Quantum Max Cut on a graph with 7 vertices and 14 edges

On 7 qubits, hᵢⱼ = (1 − SWAPᵢⱼ)/2 projects on a singlet. Bound the top eigenvalue λ of Σ hᵢⱼ over the 14 edges 1–2, 1–3, 1–5, 2–3, 2–5, 2–6, 3–4, 3–6, 3–7, 4–5, 4–7, 5–6, 5–7, 6–7.

Bounds are rounded outwards (lower ones down, upper ones up). Percentages come from the printed bounds, and the share of λ that the matching achieves is rounded down.

Any state's score bounds λ from below. A maximum cut, {1,2,4,6,7} | {3,5}, misses 1–2, 2–6, 4–7, 6–7, and scores 10/2 as a product state. Singlets on the matching 2–6, 3–7, 4–5 leave 1/4 on the other edges, and score 3 + 11/4 = 5.75.

From above, a star of d edges has Σh ≤ (d+1)/2, so the positive parts of 2⟨h⟩ − 1 form a fractional matching. Its dual, yᵢ + yⱼ ≥ 1 with y = 1/2 on every vertex, gives λ ≤ (14 + 3.5)/2 = 8.75.

Squares of Hermitian operators are nonnegative, and expand by h² = h and {hᵢⱼ, hᵢₖ} = (hᵢⱼ + hᵢₖ − hⱼₖ)/2. Images are under the 4 symmetries generated by (3 5) and (1 4)(2 7).
  (3 − h₁₂ − 2(h₁₃ + h₁₅))² = 9 − 3h₁₂ − 5(h₁₃ + h₁₅) − (h₂₃ + h₂₅) − 2h₃₅, weight 4, 2 images
  (9 − 4(h₁₃ + h₃₄) − 3(h₂₃ + h₃₆ + h₃₇))² = 81 − 30(h₁₃ + h₃₄) − 24(h₂₃ + h₃₆ + h₃₇) − 6(h₁₂ + h₁₆ + h₁₇ + h₂₄ + h₄₆ + h₄₇) − 8h₁₄ − 4.5(h₂₆ + h₂₇ + h₆₇), weight 6, 2 images
  (9 − 5(h₂₆ + h₆₇) − 3(h₃₆ + h₅₆))² = 81 − 37.5(h₂₆ + h₆₇) − 25.5(h₃₆ + h₅₆) − 7.5(h₂₃ + h₂₅ + h₃₇ + h₅₇) − 12.5h₂₇ − 4.5h₃₅, weight 7
  (3 − 2(h₁₂ + h₁₃ + h₂₃))² = 9 − 6(h₁₂ + h₁₃ + h₂₃), weight 20, 4 images
The weighted sum is ≥ 0, with constant 2×4×9 + 2×6×81 + 7×81 + 4×20×9 = 2331. Dropping non-edges, each coefficient of −h should reach 320:
  1–2, 4–7: 4×3 + 2×6×6 + 2×20×6 = 324
  1–3, 1–5, 3–4, 4–5: 4×5 + 6×30 + 20×6 = 320
  2–3, 2–5, 3–7, 5–7: 4×1 + 6×24 + 7×7.5 + 20×6 = 320.5
  2–6, 6–7: 2×6×4.5 + 7×37.5 = 316.5, short by 3.5 each
  3–6, 5–6: 6×24 + 7×25.5 = 322.5
Since h ≤ 1, λ ≤ (2331 + 7)/320 < 7.3063.

Diagonalization certifies 6.80901 ≤ λ ≤ 6.80902. Measured from the lower end, the stars are 29% off and these squares 7.3%. At level k of a hierarchy, a semidefinite program finds the best sum of squares of degree-k polynomials in Paulis or swaps:
  Pauli level 1 (10 moments): λ ≤ 9.1091, 34% off
  swap level 1 (47 moments): λ ≤ 6.9218, 1.7% off
  Pauli level 2 (47 moments): λ ≤ 6.8743, 0.96% off
  swap level 2 (81 moments, 0.5 s): λ ≤ 6.80902, <0.001% off

Uncertified ⟨h⟩ at swap level 1 (in brackets, the top eigenstate), for one edge of each symmetry class: 0.42 (0.25) on 1–2, 0.61 (0.63) on 1–3, 0.40 (0.45) on 2–3, 0.68 (0.65) on 2–6, 0.34 (0.33) on 3–6. The relaxation puts 7.734 on the 21 pairs within {1…7}, where a total spin ≥ 1/2 allows (7 − 1)(7 + 3)/8 = 7.5. That constraint alone gives 6.8329, closing 79% of the gap.

Total spin 7/2 scores 0. For each lower total spin S, the top eigenvalue, and its bound from swap level 1 with ⟨hS²⟩ = S(S+1)⟨h⟩ imposed:
  S = 5/2, irrep [6,1], dimension 7 − 1 = 6: 3.5; bound 3.501
  S = 3/2, irrep [5,2], dimension 21 − 7 = 14: 6; bound 6.001
  S = 1/2, irrep [4,3], dimension 35 − 21 = 14: x/2 ≈ 6.809, where x² − 25x + 155 = 0; bound 6.810
Only S = 1/2 has a bound reaching λ.

By the printed squares alone, the matching achieves 5.75/7.3063 ≥ 78.6% of λ.